Two-electron density-matrix bounds for singlet HfH₂, (6e, 8o)

The model geometry, chosen for the singlet, is C2v, with these bond lengths in Å: each Hf–H 1.84. Angle: H1–Hf–H2 124°. H is the Coulomb Hamiltonian of 6 electrons in the 8 natural orbitals of a ¹A₁ CASSCF/def2-TZVP (core potential on Hf) solution, with 4 inner orbitals (2 a₁, 1 b₁, 1 b₂) kept full. This finite model is defined by its integrals in double precision, and its lower bounds say nothing about the continuum.

Orbitals (C2v labels; main atomic weights; outer means beyond the valence shells):
1 (a₁): σ(Hf–H); H 1s 69%, Hf 5d 15%
2 (b₂): σ(Hf–H); H 1s 73%, Hf 5d 24%
3 (a₁): on Hf; Hf 6s 52%, Hf 5d 41%
4 (a₁): Hf 5d
5 (b₁): partly outer
6 (a₁): σ*(Hf–H); Hf 6s 28%, H 1s 25%, non-valence 29%
7 (b₂), 8 (a₂): partly outer

The determinant Φ with occupations |22200000⟩ lies at −48.5126 hartree. E is H's lowest singlet eigenvalue, in millihartree (mEh) from there, and −E will be called the correlation energy. How closely does each positivity condition bound E, and what does it forbid?

Energy bounds are rounded outwards (lower ones down, upper ones up). The gaps and percentages that follow come from the printed numbers, and are rounded down where marked ≥.

⟨H⟩ is linear in the one- and two-electron density matrices (the moments), so its minimum under conditions that every state obeys is a lower bound, here certified in interval arithmetic. The minimizing moments are called the optimum. With annihilators a, occupations n = a†a and their total N, ⟨B†B⟩ ≥ 0 for any linear combination B of monomials aa (D), a†a† (Q) or a†a (G). For aaa (T1) or a†aa (T2), the three-electron terms cancel in ⟨B†B + BB†⟩ ≥ 0. The moments are spin-invariant, and obey the sum rules ⟨X(N − 6)⟩ = ⟨XS_z⟩ = 0 for X = 1 or a†a. So the 6 electrons form 6 singlet and 9 triplet pairs, and the 10 holes 15 and 30. The 337 distinct moments fill blocks of these sizes.
operators | A₁ | A₂ | B₁ | B₂
D, Q, spin 0 | 15 | 6 | 6 | 9
D, Q, spin 1 | 7 | 6 | 6 | 9
G, spin 0 | 22 | 12 | 12 | 18
G, spin 1 | 22 | 12 | 12 | 18
T1, spin 1/2 | 48 | 37 | 37 | 46
T1, spin 3/2 | 10 | 15 | 15 | 16
T2, spin 1/2 | 148 | 112 | 112 | 140
T2, spin 3/2 | 58 | 52 | 52 | 62

H couples Φ by V = 55 mEh to a function with occupations |22020000⟩ that lies Δ = 141 above it, so those two alone reach about Δ/2 − √(V² + Δ²/4) = −19. Full CI (326 ¹A₁ functions) gives a state Ψ with the leading weights |22200000⟩ 0.835, |22020000⟩ 0.070, |22002000⟩ 0.068, |11200110⟩ 0.0089, |20200020⟩ 0.0029, |20200200⟩ 0.0027 and occupations 1.977, 1.973, 1.713, 0.146, 0.140, 0.026, 0.023, 0.002. Ψ proves E ≤ −68.3942 and is numerically exact, so a lower bound's gap to that is its own slack. Among cheaper upper bounds, CISD (43 functions) gives −63.3, CISDT (126 functions) gives −63.4 and CISDTQ (249 functions) gives −68.334.

In the ladder, Pauli caps each spin orbital at one electron. An eigenvalue is the least value of a condition's mean square over B with coefficients of norm 1, and the last column has those below −10⁻⁵ of the next two conditions, at each optimum.
conditions | E ≥ | gap | gap over −E | seconds | eigenvalues
D | −1897 | 1828.6058 | 2674% | 0.09 | Q −2.0, G −6.0
D+Pauli | −903 | 834.6058 | 1220% | 0.08 | Q −1.0, G −3.5
DQ | −107.9 | 39.5058 | 58% | 0.1 | G −0.20, T1 −0.066
DG | −71.48 | 3.0858 | 4.5% | 0.1 | Q −0.025, T1 −0.025
DQG | −71.05 | 2.6558 | 3.9% | 0.2 | T1 −0.0044, T2 −0.0085
DQG+T1 | −69.899 | 1.5048 | 2.2% | 0.5 | T2 −0.0028
DQG+T2 | −68.4309 | 0.0367 | 0.054% | 2.7 | T1 −0.00002
DQG+T1+T2 | −68.4303 | 0.0361 | 0.053% | 2.3 | –

D alone lets orbital 2 [σ(Hf–H)] hold 2.88 electrons, and Pauli closes 54% of the D gap.

The D+Pauli optimum violates Q, for example on orbitals 1, 2 [σ(Hf–H)]. Take B₁ = a†₁↑a†₂↓ and B₂ = a†₁↓a†₂↑.
rounded mean of | Ψ | D+Pauli
B₁†B₁ = (1−n₁↑)(1−n₂↓) = 1 − n₁↑ − n₂↓ + n₁↑n₂↓ | 0.006 | −0.166
B₂†B₂ = (1−n₁↓)(1−n₂↑) = 1 − n₁↓ − n₂↑ + n₁↓n₂↑ | 0.006 | −0.166
B₁†B₂ = a₂↓a₁↑a†₁↓a†₂↑ = a†₁↓a†₂↑a₂↓a₁↑ | −0.005 | 0.743
The last column's −0.166 for B₁ is already impossible, and the cross term makes it worse. For B = B₁ − B₂, ⟨B†B⟩ = −0.166 − 0.166 − 2×0.743 = −1.818, against 0.022 in Ψ. In all, Q closes 95% of the D+Pauli gap. Imposing this 2×2 block alone gives E ≥ −709, or 24% of the gain from Q. All of Q on these 2 orbitals gives E ≥ −504, or 50% of that gain.

The DQ optimum violates G, for example on orbitals 3 [on Hf] and 5 [partly outer]. Take B₁ = a†₅↓a₃↓ and B₂ = a†₃↑a₅↑.
rounded mean of | Ψ | DQ
B₁†B₁ = n₃↓(1−n₅↓) = n₃↓ − n₃↓n₅↓ | 0.856 | 0.851
B₂†B₂ = (1−n₃↑)n₅↑ = n₅↑ − n₃↑n₅↑ | 0.070 | 0.056
B₁†B₂ = a†₃↓a₅↓a†₃↑a₅↑ = a†₃↑a†₃↓a₅↓a₅↑ | −0.244 | −0.268
In the last column the cross term's size exceeds the Cauchy–Schwarz limit √(0.851×0.056) = 0.218. For B = B₁ + 3B₂, ⟨B†B⟩ = 0.851 + 9×0.056 − 6×0.268 = −0.253, against 0.022 in Ψ. In all, G closes 93% of the DQ gap. Imposing this 2×2 block alone gives E ≥ −106.2, or 4.6% of the gain from G. All of G on these 2 orbitals gives E ≥ −106.0, or 5.2% of that gain.

The DG optimum violates Q, for example on orbitals 2 [σ(Hf–H)], 3 [on Hf], 4 [Hf 5d] and 5 [partly outer]. Take B₁ = a†₅↑a†₅↓, B₂ = a†₄↑a†₄↓, B₃ = a†₃↑a†₃↓ and B₄ = a†₂↑a†₂↓.
rounded mean of | Ψ | DG
B₁†B₁ = (1−n₅↑)(1−n₅↓) = 1 − n₅↑ − n₅↓ + n₅↑n₅↓ | 0.930 | 0.930
B₂†B₂ = (1−n₄↑)(1−n₄↓) = 1 − n₄↑ − n₄↓ + n₄↑n₄↓ | 0.926 | 0.923
B₃†B₃ = (1−n₃↑)(1−n₃↓) = 1 − n₃↑ − n₃↓ + n₃↑n₃↓ | 0.142 | 0.144
B₄†B₄ = (1−n₂↑)(1−n₂↓) = 1 − n₂↑ − n₂↓ + n₂↑n₂↓ | 0.008 | 0.008
B₁†B₂ = a₅↓a₅↑a†₄↑a†₄↓ = a†₄↑a†₄↓a₅↓a₅↑ | 0.071 | 0.072
B₁†B₃ = a₅↓a₅↑a†₃↑a†₃↓ = a†₃↑a†₃↓a₅↓a₅↑ | −0.244 | −0.241
B₁†B₄ = a₅↓a₅↑a†₂↑a†₂↓ = a†₂↑a†₂↓a₅↓a₅↑ | 0.000 | 0.003
B₂†B₃ = a₄↓a₄↑a†₃↑a†₃↓ = a†₃↑a†₃↓a₄↓a₄↑ | −0.248 | −0.252
B₂†B₄ = a₄↓a₄↑a†₂↑a†₂↓ = a†₂↑a†₂↓a₄↓a₄↑ | −0.003 | −0.018
B₃†B₄ = a₃↓a₃↑a†₂↑a†₂↓ = a†₂↑a†₂↓a₃↓a₃↑ | 0.001 | −0.020
For B = B₁ + B₂ + 4B₃ + 5B₄, the last column gives ⟨B†B⟩ = 0.930 + 0.923 + 16×0.144 + 25×0.008 + 2×0.072 − 8×0.241 + 10×0.003 − 8×0.252 − 10×0.018 − 40×0.020 = −0.393, against 0.544 in Ψ. In all, Q closes 14% of the DG gap. Imposing this 4×4 block alone gives E ≥ −71.46, or 4.7% of the gain from Q. All of Q on these 4 orbitals gives E ≥ −71.46, or 4.7% of that gain.

The DQG optimum violates T1, for example on orbitals 2 [σ(Hf–H)], 4 [Hf 5d], 6 [σ*(Hf–H)] and 7 [partly outer]. Take B₁ = a₇↑a₄↑a₂↑ and B₂ = a₇↑a₆↑a₂↑ (braces are anticommutators).
rounded mean of | Ψ | DQG
{B₁†, B₁} = n₂↑n₄↑n₇↑ + (1−n₂↑)(1−n₄↑)(1−n₇↑) = 1 − n₂↑ − n₄↑ − n₇↑ + n₂↑n₄↑ + n₂↑n₇↑ + n₄↑n₇↑ | 0.0065 | 0.0025
{B₂†, B₂} = n₂↑n₆↑n₇↑ + (1−n₂↑)(1−n₆↑)(1−n₇↑) | 0.0010 | −0.0003
{B₁†, B₂} = [n₂↑n₇↑ − (1−n₂↑)(1−n₇↑)]a†₄↑a₆↑ = −(1 − n₂↑ − n₇↑)a†₄↑a₆↑ | 0.0013 | 0.0020
The last column's −0.0003 for B₂ is already impossible, and the cross term makes it worse. For B = B₁ − B₂, ⟨B†B + BB†⟩ = 0.0025 − 0.0003 − 2×0.0020 = −0.0018, against 0.0049 in Ψ. In all, T1 closes 43% of the DQG gap. Imposing this 2×2 block alone gives E ≥ −71.00, or 4.3% of the gain from T1. All of T1 on these 4 orbitals gives E ≥ −70.94, or 9.6% of that gain.

The DQG optimum violates T2, for example on orbitals 4 [Hf 5d], 6 [σ*(Hf–H)] and 7 [partly outer]. Take B₁ = a†₄↑a₇↑a₆↑, B₂ = a†₇↓a₆↑a₄↓ and B₃ = a†₆↓a₇↑a₄↓.
rounded mean of | Ψ | DQG
{B₁†, B₁} = (1−n₄↑)n₆↑n₇↑ + n₄↑(1−n₆↑)(1−n₇↑) = n₄↑ − n₄↑n₆↑ − n₄↑n₇↑ + n₆↑n₇↑ | 0.0716 | 0.0758
{B₂†, B₂} = n₄↓n₆↑(1−n₇↓) + (1−n₄↓)(1−n₆↑)n₇↓ | 0.0065 | 0.0092
{B₃†, B₃} = n₄↓(1−n₆↓)n₇↑ + (1−n₄↓)n₆↓(1−n₇↑) | 0.0074 | 0.0017
{B₁†, B₂} = −[n₆↑ + (1−n₆↑)]a†₇↑a†₇↓a₄↓a₄↑ = −a†₇↑a†₇↓a₄↓a₄↑ | −0.0010 | 0.0056
{B₁†, B₃} = [n₇↑ + (1−n₇↑)]a†₆↑a†₆↓a₄↓a₄↑ = a†₆↑a†₆↓a₄↓a₄↑ | 0.0028 | 0.0136
{B₂†, B₃} = −[n₄↓ + (1−n₄↓)]a†₆↑a†₆↓a₇↓a₇↑ = −a†₆↑a†₆↓a₇↓a₇↑ | −0.0057 | −0.0046
For B = B₁ − 2B₂ − 4B₃, the last column gives ⟨B†B + BB†⟩ = 0.0758 + 4×0.0092 + 16×0.0017 − 4×0.0056 − 8×0.0136 − 16×0.0046 = −0.0650, against 0.1064 in Ψ. In all, T2 closes 99% of the DQG gap. Imposing this 3×3 block alone gives E ≥ −70.98, or 2.7% of the gain from T2. All of T2 on these 3 orbitals gives E ≥ −70.90, or 5.7% of that gain.

The DQG+T1 optimum violates T2, for example on orbitals 4 [Hf 5d] and 5, 8 [partly outer]. For B = a†₈↑a₅↑a₄↑, {B†, B} = n₄↑n₅↑(1−n₈↑) + (1−n₄↑)(1−n₅↑)n₈↑ = n₈↑ + n₄↑n₅↑ − n₄↑n₈↑ − n₅↑n₈↑ has the mean 0.0009 in Ψ, but −0.0004 in that optimum. In all, T2 closes 98% of the DQG+T1 gap. Imposing this inequality alone gives E ≥ −69.890, or 0.6% of the gain from T2. All of T2 on these 3 orbitals gives E ≥ −69.889, or 0.7% of that gain.

The optima's moments, here and above, are uncertified. In this selection, n with no arrow counts both spins, and S is an orbital's spin.
rounded mean of | Ψ | DQG+T1+T2 | DQG+T1 | DQG | DQ
n₁ | 1.977 | 1.977 | 1.975 | 1.974 | 1.962
n₂ | 1.973 | 1.973 | 1.971 | 1.973 | 1.950
n₃ | 1.713 | 1.713 | 1.710 | 1.707 | 1.726
n₄ | 0.146 | 0.146 | 0.151 | 0.153 | 0.135
n₅ | 0.140 | 0.140 | 0.140 | 0.139 | 0.137
n₆ | 0.026 | 0.026 | 0.026 | 0.027 | 0.036
n₇ | 0.023 | 0.023 | 0.024 | 0.024 | 0.036
n₈ | 0.002 | 0.002 | 0.003 | 0.004 | 0.017
a†₄↑a†₄↓a₃↓a₃↑ | −0.248 | −0.248 | −0.250 | −0.252 | −0.266
a†₅↑a†₅↓a₃↓a₃↑ | −0.244 | −0.244 | −0.243 | −0.242 | −0.268
a†₅↑a†₅↓a₄↓a₄↑ | 0.071 | 0.071 | 0.071 | 0.071 | 0.083
S₆·S₇ | −0.008 | −0.008 | −0.007 | −0.006 | −0.002
S₁·S₂ | −0.008 | −0.008 | −0.007 | −0.004 | 0.004

So −68.4303 ≤ E ≤ −68.3942. CISD provably holds at least 63.3/71.05 ≥ 89.0% of the correlation energy by DQG, and 63.3/68.4303 ≥ 92.5% by DQG+T1+T2.